Which importance score picks the best cubic operators

Example 1: the thiocyanate ion, in 6-31+G

The thiocyanate ion (CNS⁻, SMILES N#C[S-]). Its nuclei are fixed at these points, in Å:
N 0 0 1.777
C 0 0 0.613
S 0 0 −1.007
We keep 16 electrons in 36 localized RHF/6-31+G orbitals, and freeze 14 core electrons. Filled in Hartree–Fock: 1 = sp(N), 2 = σ(N–C), 3 = πx(N–C), 4 = πy(N–C), 5 = σ(C–S), 6 = s(S), 7 = px(S), 8 = py(S). Empty: 9 = σ*(N–C), 10 = πx*(N–C), 11 = πy*(N–C), 12 = σ*(C–S). Outer (empty, and beyond the valence shells): 13–20 = s, s′, px, py, pz, px′, py′, pz′ on N; 21–28 = s, s′, px, py, pz, px′, py′, pz′ on C; 29–36 = s, s′, px, py, pz, px′, py′, pz′ on S.

H is the Hamiltonian in these orbitals, defined by its integrals rounded to doubles, and E₀ is its lowest singlet energy, in this finite basis and not the continuum. Energies are in millihartree, measured from the Hartree–Fock energy, rounded to −489.80801 hartree. Hartree–Fock means the solution that our iterations reach, which need not be the lowest. Bounds are proved, rounding errors included, and other numbers are only computed. The bounds are rounded outwards, and the windows between them come from the printed numbers. A solve can stop short of its optimum, usually by under 0.1 millihartree, so two solves of the same program can differ slightly.

A lower bound L comes from a semidefinite program that writes H − L as a sum of squares, plus terms that vanish at this electron number and spin. The P, Q and G conditions supply the squares O†O in which O is a sum of terms a_p a_q (P), of terms a†_p a†_q (Q), or of terms a†_p a_q and a constant (G). The T2′ condition supplies (C + u)†(C + u) + (C + v)(C + v)†, whose three-body parts cancel. Here C is a sum of cubic terms a†_p a_q a_r, and u and v are sums of single annihilators. We use the doublet part of T2′, in which C has spin ½ and is a sum of terms E_pq a_r, where E_pq = a†_p↑ a_q↑ + a†_p↓ a_q↓. The dual program minimizes the energy over one- and two-electron density matrices that give the vanishing terms a zero mean and no allowed square a negative one. No real state need have these relaxed density matrices. A square's mean is a quadratic form in its coefficients, so each condition says that this form's matrix has no negative eigenvalue. To write it, we normal-order the terms with respect to Hartree–Fock, and count distinct products of spin-orbital operators as orthonormal.

An upper bound comes from a trial state, for which we try two or more choices of orbitals and starting point, suggested by a rough solve with T2′, and keep the most promising. Apart from the bound, we compute the state's second-order perturbation correction, from a random sample of its terms if there are too many to sum.

A selected-CI trial state of about 1 million determinants in natural orbitals gives E₀ ≤ −274.8, and second-order perturbation theory would lower its energy by 2.9. P, Q and G give E₀ ≥ −361.9, so the window between the bounds is 87.1 wide.

The whole T2′ matrix has rows for 36³ = 46656 index triples pqr. It gives E₀ ≥ −280.7, a window of 5.9. We now start from no triples, and add them in batches. In each round every score below proposes the remaining triples that it ranks highest, we solve with each proposal, and we keep the one that gains most. The batches' sizes are drawn at random, first as 2% to 4% of all triples and then as 45% to 90% of those that we have, and rounded to one figure. We stop once we have 97% of the whole matrix's gain, or when the next batch, before rounding, would take us past 70% of its triples. The triples pqr and prq go together, with the larger of their scores. We work out the scores with energies in hartree, and add 10⁻⁷ d_p d_q d_r to break ties. Here d_p is how far the trial state's occupation of p lies from Hartree–Fock's, and Γ_ps,qr = Σ_στ ⟨a†_pσ a†_sτ a_rτ a_qσ⟩ is the two-electron density matrix.
- least change: the least of d_p, d_q and d_r.
- median change: the median of d_p, d_q and d_r.
- exchange: the exchange integral (pq|qp) times d_r.
- amplitudes: the sum over s of the squared first-order amplitude (pq|sr)/(|f_p − f_q| + |f_s − f_r|), with f the diagonal of the spin-averaged Fock matrix, when q and r are occupied and p and s empty or the reverse.
- discrepancy: the sum over s of the squared difference between the present relaxed Γ_ps,qr and the trial state's.
- eigenvectors: the squared coefficient of the triple in the ten lowest eigenvectors of the whole T2′ matrix at the present relaxed density matrices, each weighted by the size of its eigenvalue, and averaged over pqr and prq.

In order of the orbitals, d = 0.033, 0.020, 0.071, 0.071, 0.031, 0.019, 0.032, 0.032, 0.021, 0.076, 0.076, 0.034, 0.009, 0.001, 0.008, 0.008, 0.009, 0.001, 0.001, 0.001, 0.003, 0.002, 0.006, 0.006, 0.003, 0.001, 0.001, 0.003, 0.008, 0.001, 0.012, 0.012, 0.004, 0.001, 0.001, 0.001.

Before trying a change, we find the lowest and the fifth-lowest eigenvalue of the enlarged T2′ matrix at the present relaxed density matrices, in thousandths. A negative eigenvalue is a violation, and any above −0.05 is shown as 0. For each proposal we also give its two highest triples, and its commonest patterns. A pattern such as e†ff says that p is an empty valence orbital and q and r are filled, and o is outer.

Round 1, with a batch of at most 2000 triples.
score | highest triples | patterns | lowest eigenvalue | fifth
least change | (10,10,10) (10,11,10) | f†ff 26%, f†fe 26%, e†ff 13% | −28.7 | −22.0
median change | (10,10,10) (10,11,10) | e†eo 13%, f†eo 11%, e†fo 11% | −14.6 | −9.9
exchange | (2,10,2) (2,11,2) | o†fo 25%, o†eo 16% | −20.6 | −15.6
amplitudes | (10,3,3) (11,4,4) | f†oo 33%, o†ff 28%, f†eo 27% | −22.9 | −11.2
discrepancy | (7,8,7) (8,8,7) | o†ff 25%, f†fo 18%, f†eo 15% | −30.7 | −19.1
eigenvectors | (3,10,3) (10,10,3) | f†fe 17%, f†ff 16% | −32.7 | −24.8
Gains (here and below, from the unrounded bounds), largest first: discrepancy 32.7, eigenvectors 25.1, amplitudes 24.5, least change 19.2, exchange 16.6, median change 5.7.
The best proposal makes 1999 triples and gives E₀ ≥ −329.2, a window of 54.4.

Round 2, with a batch of at most 1000 triples.
score | highest triples | patterns | lowest eigenvalue | fifth
least change | (11,10,10) (10,11,11) | f†fe 33%, f†ff 32%, e†fe 21% | −6.7 | −5.0
median change | (11,10,10) (10,10,3) | e†eo 18%, e†fo 14%, o†fe 14% | −6.2 | −3.6
exchange | (9,9,3) (9,9,4) | o†fo 39%, o†eo 19% | −6.4 | −3.1
amplitudes | (1,13,10) (1,13,11) | f†oo 51%, f†eo 29%, o†ff 18% | −6.6 | −3.6
discrepancy | (11,11,1) (10,10,1) | o†ff 34%, f†eo 19%, f†oo 18% | −7.1 | −3.8
eigenvectors | (3,11,4) (4,10,3) | f†fe 15%, f†ff 15%, o†fo 13% | −8.7 | −6.6
Gains, largest first: discrepancy 14.4, eigenvectors 12.8, amplitudes 12.1, exchange 10.5, least change 7.4, median change 6.1.
The best proposal makes 2998 triples and gives E₀ ≥ −314.8, a window of 40.0.

Round 3, with a batch of at most 2000 triples.
score | highest triples | patterns | lowest eigenvalue | fifth
least change | (11,10,10) (10,11,11) | f†ff 17%, f†fo 15%, f†fe 15% | −5.5 | −3.7
median change | (11,10,10) (12,10,10) | e†eo 21%, e†fo 15%, o†fe 15% | −5.0 | −3.2
exchange | (9,9,3) (9,9,4) | o†fo 29%, o†eo 19%, o†oo 15% | −4.4 | −2.9
amplitudes | (4,16,11) (3,15,10) | f†oo 68%, f†eo 23% | −4.5 | −2.4
discrepancy | (3,23,22) (4,24,22) | f†oo 34%, o†ff 15%, f†fo 14% | −5.9 | −4.1
eigenvectors | (4,10,3) (3,11,4) | o†fo 22%, o†eo 16%, e†fo 13% | −7.6 | −6.0
Gains, largest first: eigenvectors 16.1, discrepancy 14.4, exchange 12.3, least change 6.9, amplitudes 6.8, median change 6.0.
The best proposal makes 4997 triples and gives E₀ ≥ −298.7, a window of 23.9.

Round 4, with a batch of at most 4000 triples.
score | highest triples | patterns | lowest eigenvalue | fifth
least change | (10,12,11) (11,12,10) | f†fo 16%, o†fo 14% | −1.2 | −0.8
median change | (31,10,10) (10,13,10) | f†fo 25%, o†fe 18%, e†fo 14% | −1.4 | −1.1
exchange | (33,33,10) (25,25,10) | o†fo 30%, o†eo 20%, o†oo 14% | −1.8 | −1.3
amplitudes | (4,16,11) (3,15,10) | f†oo 72%, f†eo 18% | −2.5 | −2.0
discrepancy | (35,7,7) (34,8,8) | f†oo 49%, f†eo 12%, o†ff 10% | −2.6 | −2.1
eigenvectors | (12,22,3) (29,35,8) | o†fo 44%, o†eo 19% | −2.6 | −1.8
Gains, largest first: discrepancy 10.2, exchange 7.9, eigenvectors 7.9, amplitudes 7.2, median change 5.3, least change 3.6.
The best proposal makes 8996 triples and gives E₀ ≥ −288.5, a window of 13.7.

Round 5, with a batch of at most 6000 triples.
score | highest triples | patterns | lowest eigenvalue | fifth
least change | (10,12,11) (11,12,10) | o†fo 21%, f†fo 14%, o†oo 12% | −0.8 | −0.6
median change | (31,10,10) (10,13,10) | f†fo 29%, e†fo 18%, o†fe 17% | −0.8 | −0.7
exchange | (33,33,10) (25,25,10) | o†fo 32%, o†eo 20%, o†oo 15% | −1.2 | −0.9
amplitudes | (1,17,14) (4,19,16) | f†oo 26%, f†fo 16% | −0.8 | −0.6
discrepancy | (6,30,30) (1,18,18) | o†fo 33%, f†oo 20%, o†fe 11% | −1.4 | −1.1
eigenvectors | (29,34,7) (29,35,8) | o†fo 48%, o†eo 23% | −1.6 | −1.4
Gains, largest first: eigenvectors 5.5, discrepancy 5.5, exchange 4.9, median change 3.1, amplitudes 2.9, least change 2.3.
The best proposal makes 14995 triples and gives E₀ ≥ −282.9, a window of 8.1.

So 32% of the triples gain 79.0 of the possible 81.2, or 97%.

Example 2: the molecule CHNSe (SMILES N#C[SeH]) with its C–Se bond stretched to 3.75 Å, in 3-21G

The definitions and methods carry over from above, with every symbol now referring to this example.

The molecule CHNSe (SMILES N#C[SeH]), with its C–Se bond stretched from 1.82 to 3.75 Å. Its nuclei are fixed at these points, in Å:
N 0.041 −3.713 0
C 0.044 −2.568 0
Se −0.057 1.181 0
H 1.393 1.265 0
We keep 16 electrons in 26 localized RHF/3-21G orbitals, and freeze 32 core electrons. Filled in Hartree–Fock: 1 = sp(N), 2 = σ(N–C), 3 = π(N–C), 4 = πz(N–C), 5 = σ(C–Se), 6 = s(Se), 7 = pz(Se), 8 = σ(Se–H). Empty: 9 = σ*(N–C), 10 = π*(N–C), 11 = πz*(N–C), 12 = σ*(C–Se), 13 = σ*(Se–H). Outer (empty, and beyond the valence shells): 14–17 = s, px, py, pz on N; 18–21 = s, px, py, pz on C; 22–25 = s, px, py, pz on Se; 26 = s on H.

Energies are in millihartree, measured from the Hartree–Fock energy, rounded to −2480.59041 hartree.

A selected-CI trial state of about 1 million determinants in natural orbitals gives E₀ ≤ −373.9, and second-order perturbation theory would lower its energy by 1.4. P, Q and G give E₀ ≥ −455.3, so the window between the bounds is 81.4 wide.

The whole T2′ matrix has rows for 26³ = 17576 index triples pqr. It gives E₀ ≥ −383.0, a window of 9.1. We now start from no triples, and add them in batches.
- product: d_p d_q d_r.
- occupied indices: how many of p, q and r are occupied in Hartree–Fock.
- occupied annihilators: how many of q and r are occupied in Hartree–Fock.
- integrals: the sum of (pq|sr)² over s ≠ r.
- weighted eigenvectors: the triple's diagonal element in the whole T2′ matrix at the present relaxed density matrices, times its squared coefficient in the ten lowest eigenvectors, each weighted by the size of its eigenvalue, and averaged over pqr and prq.

In order of the orbitals, d = 0.150, 0.071, 0.089, 0.088, 0.603, 0.019, 0.011, 0.035, 0.017, 0.086, 0.086, 0.770, 0.037, 0.005, 0.005, 0.006, 0.005, 0.007, 0.004, 0.006, 0.004, 0.007, 0.004, 0.005, 0.010, 0.002.

Round 1, with a batch of at most 400 triples.
score | highest triples | patterns | lowest eigenvalue | fifth
least change | (12,12,12) (5,12,12) | f†fe 28%, e†fe 20%, f†ff 20% | −38.1 | −30.3
product | (12,12,12) (5,12,12) | f†fe 28%, e†fe 19%, f†ff 17% | −23.9 | −12.6
occupied indices | (5,5,5) (1,5,5) | f†ff 100% | −15.8 | −2.4
occupied annihilators | (12,5,5) (5,5,5) | f†ff 56%, e†ff 37% | −17.9 | −2.3
integrals | (26,26,13) (1,10,1) | o†eo 14%, f†fe 14%, o†fo 12% | −14.5 | −9.3
discrepancy | (12,12,5) (7,7,3) | f†ff 38%, f†fe 25%, e†ff 18% | −31.7 | −9.0
weighted eigenvectors | (5,11,11) (11,4,4) | f†fe 24%, f†ff 21%, e†fe 17% | −44.8 | −34.8
Gains (here and below, from the unrounded bounds), largest first: weighted eigenvectors 13.4, least change 10.5, discrepancy 5.3, integrals 4.8, product 3.4, occupied annihilators 3.2, occupied indices 0.42.
The best proposal makes 399 triples and gives E₀ ≥ −441.9, a window of 68.0.

Round 2, with a batch of at most 300 triples.
score | highest triples | patterns | lowest eigenvalue | fifth
least change | (1,12,5) (12,1,1) | f†fe 33%, e†fe 19%, f†ff 18% | −8.4 | −4.2
product | (1,12,5) (2,12,5) | f†fe 19%, e†fe 17%, f†ff 10% | −6.3 | −2.9
occupied indices | (2,5,5) (5,8,5) | f†ff 100% | −6.6 | −3.3
occupied annihilators | (12,5,2) (2,5,5) | f†ff 53%, e†ff 32%, o†ff 15% | −4.9 | −2.9
integrals | (26,26,13) (2,9,2) | o†eo 19%, o†fo 17%, e†eo 14% | −6.7 | −3.6
discrepancy | (4,7,4) (3,7,3) | f†ff 32%, f†fe 17%, f†fo 14% | −8.2 | −5.4
weighted eigenvectors | (8,13,13) (13,8,8) | f†ff 22%, f†fe 16%, f†eo 16% | −17.0 | −9.5
Gains, largest first: weighted eigenvectors 10.5, integrals 6.7, least change 4.2, discrepancy 3.5, occupied annihilators 2.8, occupied indices 2.5, product 1.9.
The best proposal makes 699 triples and gives E₀ ≥ −431.3, a window of 57.4.

Round 3, with a batch of at most 400 triples.
score | highest triples | patterns | lowest eigenvalue | fifth
least change | (12,1,1) (3,1,1) | f†fe 30%, e†fe 24%, e†ff 15% | −4.2 | −2.1
product | (2,12,5) (12,1,1) | f†fe 22%, e†fe 15%, e†ff 11% | −4.4 | −2.1
occupied indices | (8,5,5) (6,5,5) | f†ff 91% | −4.4 | −2.0
occupied annihilators | (12,1,1) (13,5,5) | f†ff 44%, e†ff 30%, o†ff 26% | −3.6 | −1.9
integrals | (26,26,13) (2,9,2) | o†eo 18%, o†fo 16%, f†fo 14% | −5.0 | −2.2
discrepancy | (4,7,4) (6,7,6) | f†ff 20%, f†fe 20%, f†fo 14% | −7.4 | −3.6
weighted eigenvectors | (7,9,7) (9,2,2) | f†eo 18%, f†fe 16%, f†ff 12% | −9.8 | −6.8
Gains, largest first: weighted eigenvectors 11.8, integrals 8.0, discrepancy 6.5, occupied annihilators 2.7, product 2.5, least change 2.2, occupied indices 2.0.
The best proposal makes 1099 triples and gives E₀ ≥ −419.5, a window of 45.6.

Round 4, with a batch of at most 800 triples.
score | highest triples | patterns | lowest eigenvalue | fifth
least change | (3,12,4) (4,12,3) | f†fe 31%, f†ff 24%, e†fe 18% | −3.5 | −2.1
product | (3,12,4) (4,12,3) | f†fe 17%, f†ff 12%, e†fe 12% | −2.7 | −1.7
occupied indices | (3,5,2) (4,5,2) | f†ff 40%, f†fe 23%, f†fo 19% | −2.9 | −1.8
occupied annihilators | (12,4,3) (12,3,2) | o†ff 43%, f†ff 35%, e†ff 22% | −3.4 | −1.9
integrals | (26,26,13) (1,14,1) | o†fo 20%, o†eo 14%, f†fo 14% | −4.1 | −2.9
discrepancy | (3,7,3) (6,7,6) | o†ff 19%, f†fo 17%, f†ff 10% | −4.6 | −3.2
weighted eigenvectors | (3,15,10) (15,3,3) | f†fo 14%, f†eo 14% | −5.8 | −4.8
Gains, largest first: weighted eigenvectors 12.7, integrals 11.5, discrepancy 11.3, occupied annihilators 5.9, product 2.2, occupied indices 2.2, least change 1.7.
The best proposal makes 1899 triples and gives E₀ ≥ −406.8, a window of 32.9.

Round 5, with a batch of at most 1000 triples.
score | highest triples | patterns | lowest eigenvalue | fifth
least change | (3,12,4) (4,12,3) | f†fe 30%, e†fe 22%, f†ff 17% | −1.3 | −0.9
product | (3,12,4) (4,12,3) | f†fe 13%, e†fo 11%, e†fe 11% | −1.4 | −1.0
occupied indices | (1,8,5) (5,8,3) | f†fe 27%, f†fo 26%, f†ff 24% | −1.3 | −0.7
occupied annihilators | (12,4,3) (11,5,3) | o†ff 57%, f†ff 24%, e†ff 19% | −1.7 | −1.1
integrals | (26,26,13) (1,14,1) | o†fo 23%, o†eo 17%, o†oo 15% | −2.5 | −1.8
discrepancy | (6,7,6) (1,7,5) | f†fo 21%, o†ff 20% | −3.2 | −1.6
weighted eigenvectors | (25,7,7) (7,25,7) | f†fo 19%, o†ff 12% | −4.1 | −2.8
Gains, largest first: weighted eigenvectors 12.0, integrals 11.6, discrepancy 8.1, occupied annihilators 4.5, product 2.0, least change 1.5, occupied indices 1.1.
The best proposal makes 2898 triples and gives E₀ ≥ −394.8, a window of 20.9.

Round 6, with a batch of at most 2000 triples.
score | highest triples | patterns | lowest eigenvalue | fifth
least change | (3,12,4) (4,12,3) | f†fe 16%, f†ff 10%, f†fo 10% | −1.0 | −0.5
product | (3,12,4) (4,12,3) | f†fo 14%, f†fe 11%, e†fo 11% | −0.7 | −0.5
occupied indices | (1,8,5) (5,8,3) | f†fo 46%, o†ff 20%, f†fe 15% | −0.6 | −0.4
occupied annihilators | (12,4,3) (11,5,3) | o†ff 29%, f†fo 13%, f†fe 11% | −0.8 | −0.6
integrals | (26,26,13) (15,15,10) | o†fo 24%, o†oo 20%, o†eo 17% | −2.4 | −1.7
discrepancy | (6,7,6) (1,7,5) | o†ff 16%, f†fo 16%, f†oo 15% | −1.3 | −1.0
weighted eigenvectors | (7,25,6) (22,24,5) | o†fo 22%, o†eo 11%, f†fo 10% | −2.6 | −2.0
Gains, largest first: weighted eigenvectors 9.6, integrals 9.5, discrepancy 4.5, occupied annihilators 2.4, occupied indices 1.8, product 1.7, least change 1.4.
The best proposal makes 4898 triples and gives E₀ ≥ −385.1, a window of 11.2.

So 28% of the triples gain 70.2 of the possible 72.3, or 97%.